Relaxation rate of a facilitated spin chain

In equilibrium the sites of an infinite chain independently hold 0 or 1, with probabilities 1/4 and 3/4. Site i is redrawn at rate 1 if at least one of the sets {i + 3} and {i − 1, i + 2} holds only 1's, and is frozen otherwise. Bound the generator's gap Δ.

All bounds are rounded outwards (lower ones down, upper ones up). The percentage width comes from the printed bounds, as does the percentage after “at least”, which is rounded down.

Minus the generator is H = Σhᵢ, where hᵢ = g(1 − average over site i), and the rate g depends on the context, which is written with a dot for that site. A site with 111 on its right is always mobile, so that string can spread to free any site, and only constants are invariant.

On 2 free sites (in parentheses) between fixed ones, the nonzero blocks of H are
0(00,01)001 (and 7 more with this spectrum): [[3,−3], [−1,1]]/4, eigenvalues 0, 1
0(00,01,10,11)010 (and 3 more with this spectrum): [[3,0,−3,0], [0,3,0,−3], [−1,0,4,−3], [0,−1,−1,2]]/4, eigenvalues 0, 1/2, 1, 3/2
0(00,01,10,11)011 (and 4 more with this spectrum): [[6,−3,−3,0], [−1,4,0,−3], [−1,0,4,−3], [0,−1,−1,2]]/4, eigenvalues 0, 1 (×2), 2

On 3 free sites, the slowest blocks of H are
0(000,001)001 (and 5 more with this spectrum): [[3,−3], [−1,1]]/4, eigenvalues 0, 1
0(000,001,010,011)010 (and 7 more with this spectrum): [[3,0,−3,0], [0,3,0,−3], [−1,0,4,−3], [0,−1,−1,2]]/4, eigenvalues 0, 1/2, 1, 3/2
0(000,001,010,011,100,101,110,111)101 (and 4 more with this spectrum): [[6,−3,0,0,−3,0,0,0], [−1,4,0,0,0,−3,0,0], [0,0,6,−3,0,0,−3,0], [0,0,−1,4,0,0,0,−3], [−1,0,0,0,7,−3,−3,0], [0,−1,0,0,−1,5,0,−3], [0,0,−1,0,−1,0,5,−3], [0,0,0,−1,0,−1,−1,3]]/4, eigenvalues 0, 1/2, 1 (×2), 3/2 (×2), 2, …
1(000,001,010,011,100,101,110,111)010: [[3,0,−3,0,0,0,0,0], [0,6,0,−3,0,−3,0,0], [−1,0,4,−3,0,0,0,0], [0,−1,−1,5,0,0,0,−3], [0,0,0,0,3,0,−3,0], [0,−1,0,0,0,4,0,−3], [0,0,0,0,−1,0,4,−3], [0,0,0,−1,0,−1,−1,3]]/4, characteristic polynomial x(2x − 1)(x − 1)²(2x − 3)²(4x² − 10x + 3), eigenvalues 0, (5 − √13)/4, 1/2, 1 (×2), 3/2 (×2), …

Upper bounds. A test function Σₓe^(ikx)uₓ gives Δ ≤ f/S, its Dirichlet form over its variance, per site. Below, [w] is 1 where the string w occurs and 0 elsewhere. For u = [0] at k = 0, f sums probability × rate × |change|² over one direction of each move that contributes: (1→0)001 9/256 × 1/4 × 1; (1→0)101 27/256 × 1/4 × 1; 0(1→0)011 27/1024 × 1/4 × 1; 0(1→0)111 81/1024 × 1/4 × 1; 1(1→0)01 27/256 × 1/4 × 1; 1(1→0)11 81/256 × 1/4 × 1. S is the Fourier sum of the covariances at all distances, and both come from unrounded values. The best few distinct bounds from each length of string, with k the best multiple of π/2 or π/3 for each u:
u | mean | covariance at distance 0, 1, … | k | S | f | Δ ≤
[0] | 1/4 | 3/16 | 0 | 3/16 | 171/1024 | 57/64
[01] | 3/16 | 39/256, −9/256 | π | 57/256 | 873/4096 | 291/304
[11] | 9/16 | 63/256, 27/256 | 0 | 117/256 | 1863/4096 | 207/208
[101] | 9/64 | 495/4096, −81/4096, 27/4096 | π | 711/4096 | 1377/8192 | 153/158
[111] | 27/64 | 999/4096, 567/4096, 243/4096 | 0 | 2619/4096 | 5913/8192 | 219/194
[1101] | 27/256 | 0.0943, −729/65536, −729/65536, 243/65536 | π | 5697/65536 | 3591/32768 | 266/211
[11101] | 81/1024 | 0.0728, −0.00626, −0.00626, −0.00626, … | π | 0.08953 | 0.1193 | 1.34
[000000] | 1/4096 | 0.000244, 0.0000610, 0.0000152, 3.76×10⁻⁶, … | 0 | 0.000406 | 0.000566 | 1.40
Optimizing u on 2, 3, 7, 9 sites (2, 4, 64, 256 parameters, 0.5 s) gives Δ ≤ 0.883, 0.875, 0.676, 0.671 at k = 0.

Lower bounds. Let εₘ be the least nonzero level of m consecutive terms with the worst fixed boundary. Terms more than 3 apart commute, so their products are ≥ 0, and ‖h‖ ≤ 1. Squaring the block and adding its translates, as Knabe did, then gives Δ ≥ (mεₘ − 3²)/(m − 3), which no length below makes positive. More flexibly, a semidefinite program makes Σᵢⱼhᵢhⱼ/(m − |i − j|) − γΣhᵢ/m + Y⊗1 − 1⊗Y ≥ 0 on the block, where Y acts on the excited states of m − 1 terms, within each class of strings that they connect. Over all translates Y cancels and only distant products are missing, so H² ≥ γH and Δ ≥ γ.
m | largest matrix | εₘ ≥ | that boundary | unknowns in Y | γ | seconds
4 | 16 | 0.2666 | 0…010 | 290 | fails (≈ −0.028) | 0.1
5 | 32 | 0.2442 | 1…001 | 1434 | 0.279 | 2
6 | 64 | 0.2094 | 0…001 | 5978 | 0.284 | 39
7 | 128 | 0.2192 | 0…001 | – | not run | 0.1
8 | 256 | 0.1891 | 0…001 | – | not run | 0.5

What mattered at m = 5. Each version of that inequality is limited by a worst block state (uncertified), whose products at distance 0, 1, … add up to about the best γ, in units of its energy. With Y = 0 it has 42, 3, 9, 46, ≈0% of its energy on successive terms, whereas Y forces equal shares.
version | % of its energy in the leading contexts | products by distance | γ
Y = 0 | 1·010: 47, 0·011: 27, 0·001: 10, 0·111: 9, the rest: 7 | 1.000, −0.385, 0.092, −1.014, ≈0 | none
no products beyond distance 3 | 0·001: 46, 1·010: 22, 1·011: 9, 0·011: 9, the rest: 14 | 1.000, −0.310, −0.025, −0.534 | 0.131
full | 1·010: 39, 1·110: 31, 0·001: 10, 1·011: 8, the rest: 12 | 1.000, −0.432, −0.289, −0.004, 0.004 | 0.279

So 0.284 ≤ Δ ≤ 0.671, a width of 58% of the upper bound. The level ε₈ ≤ 0.1892, with 8, <1, 9, 31, 12, 32, ≈0, 8% of its energy on successive terms, lies at least 33% below Δ: the ends put it inside the bulk gap.